Using the spin of an open shell in a 2-RDM bound: 5 electrons in 6 orbitals of the phenoxy radical with its C5–H10 bond stretched to 1.30 Å

The phenoxy radical (C₆H₅O, SMILES [O]c1ccccc1, with its heavy atoms numbered from the left), with its C5–H10 bond stretched from 1.08 to 1.30 Å. Bond lengths in Å: C4–C5, C5–C6 1.40; C6–C7 1.37; C2–C7 1.45. We keep 5 electrons in 6 delocalized ROHF/6-31G orbitals of the doublet, named by their main parts, and freeze the other 44. Filled in the mean field: 1 = σ(C4–C5), 2 = π(C5–C6–C7). Half filled: 3 = p(O). Empty: 4 = π*(C4–C5–C6) − π*(C2–C7–C6), 5 = π*(C4–C5–C6) + π*(C2–C7–C6), 6 = σ*(C4–C5).

H = Σ h_pq E_pq + ½ Σ (pq|rs)(E_pq E_rs − δ_qr E_ps), where E_pq = a_p†a_q + b_p†b_q, and a and b annihilate up and down electrons. Our bounds are for this finite model, defined by these rounded integrals, with h_pq = h_qp, (pq|rs) = (qp|rs) = (rs|pq) and all others zero. Repulsion integrals under 8 were replaced by their mean field. All energies are in millihartree.
h11 = −2369, h22 = −1591, h33 = −1190, h44 = −1261, h55 = −1198, h66 = −1177, h16 = 78, h23 = −65, h24 = 105, h25 = 19, h34 = 165, h35 = 50, h45 = −164
(11|11) = 738, (11|22) = 289, (11|33) = 195, (11|44) = 357, (11|55) = 314, (11|66) = 671, (22|22) = 397, (22|33) = 206, (22|44) = 286, (22|55) = 403, (22|66) = 288, (33|33) = 473, (33|44) = 265, (33|55) = 216, (33|66) = 193, (44|44) = 339, (44|55) = 308, (44|66) = 361, (55|55) = 431, (55|66) = 316, (66|66) = 663
(14|14) = 12, (15|15) = 10, (16|16) = 151, (23|23) = 22, (24|24) = 45, (25|25) = 90, (34|34) = 51, (35|35) = 21, (45|45) = 76, (46|46) = 20, (56|56) = 11
(11|23) = 46, (11|24) = −65, (11|25) = −33, (11|34) = −49, (11|35) = −38, (11|45) = 105, (22|16) = −39, (22|24) = 13, (22|25) = 50, (22|34) = −48, (22|35) = 18, (33|23) = −27, (33|24) = 9, (33|25) = −19, (33|34) = 83, (33|35) = −9, (33|45) = −36, (44|25) = −32, (44|34) = −13, (55|16) = −47, (55|24) = 12, (55|25) = 41, (55|34) = −52, (55|35) = 19, (66|23) = 46, (66|24) = −67, (66|25) = −30, (66|34) = −49, (66|35) = −38, (66|45) = 108
(12|15) = −8, (12|46) = 10, (12|56) = 8, (13|46) = 8, (14|15) = 9, (15|46) = −9, (15|56) = −10, (16|23) = −11, (16|24) = 23, (16|25) = 9, (16|34) = 23, (16|35) = 14, (16|45) = −22, (23|24) = −28, (23|25) = 10, (23|34) = −9, (23|35) = −16, (23|45) = 36, (24|35) = 28, (24|45) = −53, (25|34) = 8, (25|45) = 10, (34|45) = −17, (35|45) = −32, (46|56) = 14

How cheaply can we narrow the window on the energy E of the lowest doublet, and how much comes from its spin alone? The variational 2-RDM (two-electron reduced density matrix) lower bound, or bootstrap, is a semidefinite program. Its unknowns are the one- and two-body moments (expectation values), and it minimizes ⟨H⟩ under conditions that the true state meets. The moments that it finds, the minimizer, need not be those of any state. They can be taken real, and averaged over spin rotations and the changes of orbitals' signs that leave H unchanged. For an open shell, averaging over rotations makes the program smaller but the bound weaker. We start with the sum rules ⟨N⟩ = 5, ⟨E_pq N⟩ = 5⟨E_pq⟩ and ⟨S²⟩ = ¾, and with ⟨O†O⟩ ≥ 0 for every O that removes two electrons (the P condition), adds two (Q) or moves one (G). Our plan from the start is to take the state with Sz = S in place of the average over rotations. In the first step we compare that with some cheap conditions, and then we set a target for the gap. At each later step we try further conditions, going on to larger ones, up to a limit, if none gains much. We shortlist them by their results, and from that list keep the cheapest that meets the target, or else the cheapest that gains at least half as much as the best.

For orbital 1, say, α1 = a1†a1, β1 = b1†b1, α1′ = 1 − α1, n1 = E11, m1 = 2 − n1, q1 = n1 − 1, S1 is its spin, and z1, s1 and d1 project on zero, single and double occupation. A configuration lists the number of electrons in each orbital. The upper bound comes from a trial state, here the lowest doublet eigenvector, at −6065.581. Its main configurations, with their weights rounded down, are 221000 97.7%, 201020 0.87%, 021002 0.40%, 211010 0.22%, 201200 0.20%, 210110 0.16%. Numbers are computed in floating point unless they are called proved. Proved bounds are rounded outwards. Unproved energies and gains can be off by 1 in their last digit, as we round them so that they add up. Working uses the printed numbers, an expectation value given without working uses the unrounded moments, and a 0 may be a small number rounded.

Step 1. P, Q and G give −6068.512, which leaves a gap of 2.931. We show a few of the moments, rounded, in units of 10⁻⁴. We mostly pick ones that differ a lot from the trial state's, or that a test below depends on.
moment | meaning | trial state | minimizer
d5 | orbital 5 doubly occupied | 88 | 107
S1·S3 | spin correlation of σ(C4–C5) and p(O) | 0 | 20
S2·S3 | spin correlation of π(C5–C6–C7) and p(O) | −20 | 20
S3·S5 | spin correlation of p(O) and orbital 5 | −5 | −68
S3·S6 | spin correlation of p(O) and σ*(C4–C5) | 0 | 22
E52² | a pair from π(C5–C6–C7) to orbital 5 | −1855 | −1989
E42E53 | electrons from π(C5–C6–C7) to orbital 4 and from p(O) to orbital 5 | −536 | −769
Against the trial state, the minimizer changes the terms of H that move no electrons by +5.07. Among the others, it saves most on moving a pair from π(C5–C6–C7) to orbital 5 (−1.20), then two electrons from π(C5–C6–C7) and p(O) to orbitals 4 and 5 (−1.11), then an electron from orbital 4 to orbital 5 (−1.05).

In this step we search separately for inequalities that involve the total spin, and reserve up to two numbered tests for them, even if other kinds of test promise more. To find the other numbered tests, we scan thousands of simple inequalities and equations at the minimizer, and pick a few that it breaks, favouring short ones with a large estimated gain. For contrast, we sometimes add one that it meets.

(1) Let T = S1 + S6, the spin of σ(C4–C5) and σ*(C4–C5), and R = S − T. They must couple to spin ½, so T·S = ½(S² + T² − R²) is 0 if T² = 0, and otherwise has these ranges: T² = ¾, −¼ to ¾; T² = 2, −½ to 1. So T² − T·S ≥ 0.
⟨T·R⟩ = ⟨S1·S2 + S1·S3 + S1·S4 + S1·S5 + S2·S6 + S3·S6 + S4·S6 + S5·S6⟩ = −9 + 20 + (−1) + 0 + 10 + 22 + 5 + (−1) = 46
With T·S = T² + T·R, ⟨T² − T·S⟩ = ⟨−T·R⟩ = −46, which is impossible. The trial state gives 0.1.

(2) While orbital 5 holds one electron, the other orbitals have spin 0 or 1, to make ½ in all. Then S5·S = ½(S² + S5² − (S − S5)²) is ¾ or −¼. So S5·S ≥ −¼ s5.
⟨S5·S⟩ = ⟨¾ s5 + S1·S5 + S2·S5 + S3·S5 + S4·S5 + S5·S6⟩ = ¾(44) + 0 + 1 + (−68) + (−13) + (−1) = −48
⟨¼ s5 + S5·S⟩ = ¼(44) + (−48) = −37, which is impossible. The trial state gives 40. Mixing in 37/77 ≈ 48% of the trial state would repair it, so alone it can close at most that much of the gap.

(3) X = α1′ + α3 + β6 − β1′ − α6 takes integer values, so X(X − 1) ≥ 0.
⟨½X(X − 1)⟩ = ⟨β1′ + α6 − α1′β1′ + α1′α3 − β1′α3 − α1′α6 + β1′α6 + α1′β6 − β1′β6 − α3α6 + α3β6 − α6β6⟩ = 57 + 50 − 51 + 24 − 38 − 50 + 43 + 43 − 50 − 33 + 18 − 42 = −29, which is impossible. The trial state gives 0.1.

Erdahl's T1 condition is ⟨O†O + OO†⟩ ≥ 0 for any sum O of products of three annihilators. The three-body terms cancel. T2 is like T1, but for products of a creator followed by two annihilators. Braces limit O to some orbitals. Three sets in braces give the orbitals for each of O's three factors. We can ask that a few orbitals have a positive reduced density matrix, with only the electron numbers and spins that the other orbitals can complete. Its higher moments are new unknowns, shared with any other condition on those orbitals.
A condition's cost is its number of Lagrange multipliers: one for an equation or inequality, and r(r + 1)/2 for each spin block with r rows, which makes 2034 for P, Q and G. Its least eigenvalue is that of its matrix at the current minimizer, in the moments' units, with a row for each distinct product of operators. Its gain is the rise in the bound when we add it and solve again. A density matrix has a row for each allowed state. Higher moments are chosen to make the least eigenvalue as large as possible, even where kept conditions share them.
Instead of averaging over rotations, we can take the member |ψ⟩ of the multiplet with Sz = S. Its up and down moments are then separate unknowns, the sum rules say that N↑ − 3, N↓ − 2 and S₊ = Σ a_p†b_p annihilate it, and each block has one change in Sz instead of one spin.
To search for good orbitals for a type of condition, we estimate the gains of many choices, solve with up to three of the most promising, and list the best. Other candidates may just take the orbitals of a numbered test. In all we solve with 14 conditions, and list 10.
condition | cost | least eigenvalue | gain
(2) alone | 1 | – | 0.046
(3) alone | 1 | – | 0.063
(1) alone | 1 | – | 0.078
(2) for every choice of orbitals | 6 | – | 0.046
(1) for every choice of orbitals | 15 | – | 0.080
T1 on {1,3,6} | 37 | −27 | 0.066
(3) for every choice of orbitals | 60 | – | 0.079
density matrix of {2,3,4} | 104 | −3.8 | 0.447
T2 on {4,5}†{2,3}{3,5} | 126 | −33 | 0.152
P, Q and G for Sz = S | 5772 | – | 1.984
Taking Sz = S gains most in this table, but we put a low cap on the others' cost. Adding all of T1 instead would gain 2.133 at a cost of 2695. As planned, we take Sz = S from now on, and the gap falls to 0.947. We set a target of 0.07.

Step 2. The unit is now 10⁻⁵.
moment | meaning | trial state | minimizer
m1m2 | holes in σ(C4–C5) times holes in π(C5–C6–C7) | 109 | 858
m1n4 | holes in σ(C4–C5) times electrons in orbital 4 | 136 | 574
m1q3 | holes in σ(C4–C5) times excess electrons in p(O) | −34 | −208
α2 − β2 | spin density of π(C5–C6–C7) | 228 | 366
α3 − β3 | spin density of p(O) | 99206 | 98983

The negative eigenvalues of the whole T1 matrix, over spin orbitals, add up to −3579 in those units, with most weight on products of the orbitals 156 (11%), 146 (9%), 235 (7%) and 224 (6%). Those of T2 add up to −17279, led by 5†24 (4%), 2†16 (4%), 3†16 (3%) and 5†25 (3%).

(4) In a doublet, the spins of p(O) and orbital 5 are correlated equally along every axis, since 3 S3z S5z − S3·S5 has spin 2, which can't couple ½ to ½.
⟨3 S3z S5z − S3·S5⟩ = ⟨½ α3α5 − ½ β3α5 − ½ α3β5 + a3†b5†b3a5 + ½ β3β5⟩ = ½(891) − ½(234) − ½(860) + 43 + ½(19) = −49, which is impossible.

(5) This tests the amplitude for moving an electron from orbital 4 to orbital 5 with the T1 operators u = a1b4a6 and v = a1b5a6, writing (u,v) for ⟨u†v + vu†⟩.
(u,u) = ⟨α1β4α6 + α1′β4′α6′⟩ = ⟨α1′ − α1′β4 − α1′α6 + β4α6⟩ = 530 − 134 − 508 + 89 = −23, which is already impossible
(v,v) = ⟨α1β5α6 + α1′β5′α6′⟩ = ⟨α1′ − α1′β5 − α1′α6 + β5α6⟩ = 530 − 88 − 508 + 64 = −2, which is already impossible
(u,v) = ⟨−b5†b4α1′ + b5†b4α6⟩ = −47 + (−10) = −57
For O = 3u + 2v, (O,O) = 9(−23) + 4(−2) + 12(−57) = −899, which is impossible. The trial state gives 7.4.

(6) X = β1′ + α3 − β6 takes integer values, so X(X − 1) ≥ 0.
⟨½X(X − 1)⟩ = ⟨β6 + β1′α3 − β1′β6 − α3β6⟩ = 500 + 349 − 500 − 416 = −67, which is impossible. The trial state gives 12.6.

T2′ extends T2 by letting each of its two squares add its own single annihilators, on any of the same orbitals, to O. Spin-resolved P, Q and G count only the part of O|ψ⟩ whose spin equals its Sz = M ≥ 0. With O′ = [S₊, O] and O″ = [S₊, O′], its squared norm is ⟨O†O⟩ − ⟨O′†O′⟩/(2M + 2) + ⟨O″†O″⟩/(2(2M + 2)(2M + 3)). The quadrupole sum rules say that all two-body operators of spin 2 have zero expectation in a doublet.
We solve with 11 conditions, and list 9.
condition | cost | least eigenvalue | gain
(5) alone | 1 | – | 0.122
T1 on {1}{6}{4,5} | 48 | −96 | 0.319
(6) for every choice of orbitals | 60 | – | 0.095
T2′ on {3}†{1}{6} | 92 | −67 | 0.077
T2 on {2,3,5}†{1}{6} | 102 | −119 | 0.220
quadrupole sum rules | 120 | – | 0.158
spin-resolved Q | 786 | −34 | 0.012
spin-resolved P | 786 | −46 | 0.010
spin-resolved G | 3294 | −73 | 0.173
We keep T1 on {1}{6}{4,5}, and the gap falls to 0.628.

Step 3.
moment | meaning | trial state | minimizer
m1m2 | holes in σ(C4–C5) times holes in π(C5–C6–C7) | 109 | 656
m1n6 | holes in σ(C4–C5) times electrons in σ*(C4–C5) | 1772 | 1894
α2 − β2 | spin density of π(C5–C6–C7) | 228 | 299
α3 − β3 | spin density of p(O) | 99206 | 99075
E61E43 | electrons from σ(C4–C5) to σ*(C4–C5) and from p(O) to orbital 4 | −2583 | −3015

The negative eigenvalues of T1 add up to −2300, led by 126 (7%), 156 (7%), 136 (5%) and 224 (5%). Those of T2 add up to −12132, led by 5†24 (3%), 2†16 (3%), 6†16 (3%) and 1†16 (3%).

(7) This tests the amplitude for moving two electrons from orbitals 4 and 5 to σ*(C4–C5) with the T1 operators u = a1a6b6, v = a1a4b4 and w = a1a4b5.
(u,u) = ⟨α1α6β6 + α1′α6′β6′⟩ = ⟨α1′ − α1′α6 − α1′β6 + α6β6⟩ = 511 − 505 − 439 + 420 = −13, which is already impossible
(v,v) = ⟨α1α4β4 + α1′α4′β4′⟩ = ⟨α1′ − α1′α4 − α1′β4 + α4β4⟩ = 511 − 117 − 80 + 236 = 550
(w,w) = ⟨α1α4β5 + α1′α4′β5′⟩ = ⟨α1′ − α1′α4 − α1′β5 + α4β5⟩ = 511 − 117 − 60 + 58 = 392
(u,v) = ⟨a6†b6†b4a4⟩ = 55
(u,w) = ⟨a6†b6†b5a4⟩ = 69
(v,w) = ⟨−b5†b4α1′ + b5†b4α4⟩ = −16 + 4 = −12
For O = 8u − v − w, (O,O) = 64(−13) + 550 + 392 − 16(55) − 16(69) + 2(−12) = −1898, which is impossible. The trial state gives 652. So alone it can close at most 1898/2550 ≈ 74% of the gap.

(8) In a doublet, the spins of π(C5–C6–C7) and p(O) are correlated equally along every axis, since S2·S3 − 3 S2z S3z has spin 2, which can't couple ½ to ½.
⟨S2·S3 − 3 S2z S3z⟩ = ⟨½ α2′α3 − ½ β2′α3 − ½ α2′β3 − a2†b3†b2a3 + ½ β2′β3⟩ = ½(1288) − ½(1331) − ½(179) − 138 + ½(451) = −23.5, which is impossible.

(9) The spin of p(O) can couple to σ(C4–C5) only while that holds one electron, and S1·S3 is −¾ in a singlet and ¼ in a triplet. So S1·S3 ≤ ¼ s1.
⟨¼ s1 − S1·S3⟩ = ¼(143) − 19 = 16.75, so it holds. The trial state gives 29.7.

We solve with 18 conditions, and list 12. From a long list like this one we also drop some at random, but never the best of all.
condition | cost | least eigenvalue | gain
(7) alone | 1 | – | 0.026
(7) with any coefficients | 6 | −30 | 0.029
T1 on {5}{4,5}{2,3,5} | 96 | −30 | 0.044
T2 on {2,3,5}†{1}{6} | 102 | −56 | 0.031
quadrupole sum rules | 120 | – | 0.056
T2′ on {2,3,5}†{1}{6} | 392 | −56 | 0.033
T1 on {2,3,4,5} | 620 | −91 | 0.260
spin-resolved P | 786 | −36 | 0.009
spin-resolved Q | 786 | −19 | 0.007
T2′ on {2,3,4,5}†{6}{1,6} | 832 | −91 | 0.112
density matrices of {1,4,6}, {2,3,4}, {2,3,5} and {2,4,5} | 872 | – | 0.231
spin-resolved G | 3294 | −64 | 0.081
The last addition has cut the gain of T2 on {2,3,5}†{1}{6} from 0.220 to 0.031. We keep T1 on {2,3,4,5}, and the gap falls to 0.368.

Step 4.
moment | meaning | trial state | minimizer
z1 | σ(C4–C5) empty | 425 | 452
m1m2 | holes in σ(C4–C5) times holes in π(C5–C6–C7) | 109 | 482
α2 − β2 | spin density of π(C5–C6–C7) | 228 | 248
α3 − β3 | spin density of p(O) | 99206 | 99170
E41E51 | electrons from σ(C4–C5) to orbital 4 and from σ(C4–C5) to orbital 5 | −1007 | −1698
Against the trial state, the minimizer changes the terms of H that move no electrons by +0.65. Among the others, it saves most on moving two electrons from σ(C4–C5) to orbitals 4 and 5 (−0.12), then a pair from σ(C4–C5) to σ*(C4–C5) (−0.12), then a pair from σ(C4–C5) to orbital 4 (−0.10).

The negative eigenvalues of T1 add up to −1413, led by 126 (13%), 156 (9%), 166 (8%) and 146 (7%). Those of T2 add up to −7604, led by 2†16 (5%), 1†16 (5%), 6†16 (5%) and 4†16 (4%).

(10) W = 3 S1·S6 − S1·S4 vanishes unless σ(C4–C5) has an unpaired electron. If only orbital 6 has one too, W ≥ −9/4, and if only 4 has, W ≥ −¼. If both have, W is ½ in the quartet and −½ ± ½√13 in the doublets. So, rounding down, W ≥ −(19/8) s1.
⟨(19/8) s1 + 3 S1·S6 − S1·S4⟩ = (19/8)(89) + 3(−82) − 3 ≈ −38, which is impossible. The trial state gives 13.4. So alone it can close at most 38/51.4 ≈ 74% of the gap.

We solve with 11 conditions, and list 9.
condition | cost | least eigenvalue | gain
(10) alone | 1 | – | 0.008
T2′ on {1}†{1}{6} | 58 | −12 | 0.016
quadrupole sum rules | 120 | – | 0.014
T1 on {1}{2,4,5,6}{1,2,4,5,6} | 744 | −62 | 0.134
spin-resolved Q | 786 | −5.2 | 0.001
spin-resolved P | 786 | −11 | 0.003
T2 on {1,2,5}†{1}{4,5,6} | 846 | −52 | 0.104
density matrices of {1,4,6}, {2,3,4}, {2,3,5} and {2,4,5} | 872 | – | 0.077
spin-resolved G | 3294 | −24 | 0.028
We keep T1 on {1}{2,4,5,6}{1,2,4,5,6}, and the gap falls to 0.234.

Step 5.
moment | meaning | trial state | minimizer
z1 | σ(C4–C5) empty | 425 | 440
m1m2 | holes in σ(C4–C5) times holes in π(C5–C6–C7) | 109 | 551
α3 − β3 | spin density of p(O) | 99206 | 99184
α4 − β4 | spin density of orbital 4 | 182 | 191
E41E51 | electrons from σ(C4–C5) to orbital 4 and from σ(C4–C5) to orbital 5 | −1007 | −1555

The negative eigenvalues of T1 add up to −1158, led by 123 (8%), 126 (7%), 124 (7%) and 116 (6%). Those of T2 add up to −6193, led by 2†16 (5%), 6†16 (5%), 4†16 (4%) and 3†16 (3%).

(11) In a doublet, the spins of p(O) and orbital 4 are correlated equally along every axis, since S3·S4 − 3 S3z S4z has spin 2, which can't couple ½ to ½.
⟨S3·S4 − 3 S3z S4z⟩ = ⟨−½ α3α4 + ½ β3α4 + ½ α3β4 − a3†b4†b3a4 − ½ β3β4⟩ = −½(406) + ½(199) + ½(258) − 34 − ½(5) = −11, which is impossible.

(12) X = α1′ + β2′ + β6 − β1′ − α6 takes integer values, so X(X − 1) ≥ 0.
⟨½X(X − 1)⟩ = ⟨β1′ + α6 − α1′β1′ + α1′β2′ − β1′β2′ − α1′α6 + β1′α6 + α1′β6 − β1′β6 − β2′α6 + β2′β6 − α6β6⟩ = 506 + 481 − 440 + 225 − 211 − 481 + 423 + 419 − 483 − 219 + 191 − 420 = −9, which is impossible. The trial state gives 1.4.

We solve with 30 conditions, and list 12.
condition | cost | least eigenvalue | gain
(12) for every choice of orbitals | 60 | – | 0.004
quadrupole sum rules | 120 | – | 0.017
T2 on {1,2}†{1}{4,6} | 176 | −34 | 0.007
spin-resolved Q | 786 | −2.5 | 0.000
spin-resolved P | 786 | −6.1 | 0.003
T2 on {1,2,5}†{1}{4,5,6} | 846 | −40 | 0.015
T2 on {1,2,4,6}†{1,6}{1,2,6} | 2136 | −42 | 0.018
T1 on {1,2,4,5,6} | 2660 | −49 | 0.047
spin-resolved G | 3294 | −31 | 0.016
T2′ on {1,2,3,4,5,6}†{1,6}{1,2,6} | 6504 | −103 | 0.042
all of T1 | 8610 | −111 | 0.130
T2 on {1,2,4,5,6}†{1,6}{2,4,5,6} | 13470 | −82 | 0.077
We keep all of T1, and the gap falls to 0.104.

Step 6.
moment | meaning | trial state | minimizer
m1m2 | holes in σ(C4–C5) times holes in π(C5–C6–C7) | 109 | 207
m2n6 | holes in π(C5–C6–C7) times electrons in σ*(C4–C5) | 108 | 198
α3 − β3 | spin density of p(O) | 99206 | 99186
α5 − β5 | spin density of orbital 5 | 384 | 391
E61E42 | electrons from σ(C4–C5) to σ*(C4–C5) and from π(C5–C6–C7) to orbital 4 | −4831 | −4941

The negative eigenvalues of T2 add up to −399, led by 6†16 (5%), 4†25 (5%), 5†25 (4%) and 5†24 (4%).

(13) In a doublet, the spins of π(C5–C6–C7) and orbital 5 are correlated equally along every axis, since S2·S5 − 3 S2z S5z has spin 2, which can't couple ½ to ½.
⟨S2·S5 − 3 S2z S5z⟩ = ⟨½ α2′α5 − ½ β2′α5 − ½ α2′β5 − a2†b5†b2a5 + ½ β2′β5⟩ = ½(1028) − ½(1161) − ½(882) − (−47) + ½(907) = −7, which is impossible.

We solve with 10 conditions, and list 9.
condition | cost | least eigenvalue | gain
quadrupole sum rules | 120 | – | 0.011
spin-resolved P | 786 | −1.6 | 0.001
spin-resolved Q | 786 | −0.28 | 0.000
density matrices of {1,2,6}, {1,3,6}, {1,4,6} and {3,4,5} | 872 | – | 0.007
spin-resolved G | 3294 | −4.2 | 0.008
T2 on {2,4,5}†{3,4,5}{2,3,4,5} | 4374 | −4.4 | 0.006
T2′ on {2,3,4,5} | 9912 | −9.7 | 0.021
T2 on {1,2,3,4,5}†{1,2,4,5}{1,2,3,4,5} | 31620 | −6.2 | 0.020
T2 on {2,3,4,5,6}†{1,2,4,5}{1,2,3,4,5} | 31620 | −12 | 0.039
We keep T2 on {2,3,4,5,6}†{1,2,4,5}{1,2,3,4,5}, and the gap falls to 0.065.

That meets the target. All three spin-resolved conditions and the quadrupole sum rules, in place of our additions, would leave 0.627. Leaving out each addition in turn would lose 0.000, 0.000, 0.000, 0.059 and 0.039. So T1 on {1}{2,4,5,6}{1,2,4,5,6}, the costliest that the target can spare, could now be dropped, which would save 744 and leave a gap of 0.065. For comparison, P, Q and G for Sz = S would leave 0.104 with all of T1 at a cost of 8610, or 0.006 with all of T2′ at a cost of 109632.

For the conditions that we kept, the Lagrange multipliers write H as a constant plus terms with nonnegative expectation values (a sum-of-squares certificate, too long to print). Rounding them and the trial state, checking in exact arithmetic and rounding the result outwards proves −6065.647 ≤ E ≤ −6065.581.
Evaluating the certificate in the trial state shows where the remaining gap is, rounded so as to add up: 0.004 in P, 0.038 in G, 0.010 in all of T1 and 0.013 in T2 on {2,3,4,5,6}†{1,2,4,5}{1,2,3,4,5}. The other conditions have under 0.001 each.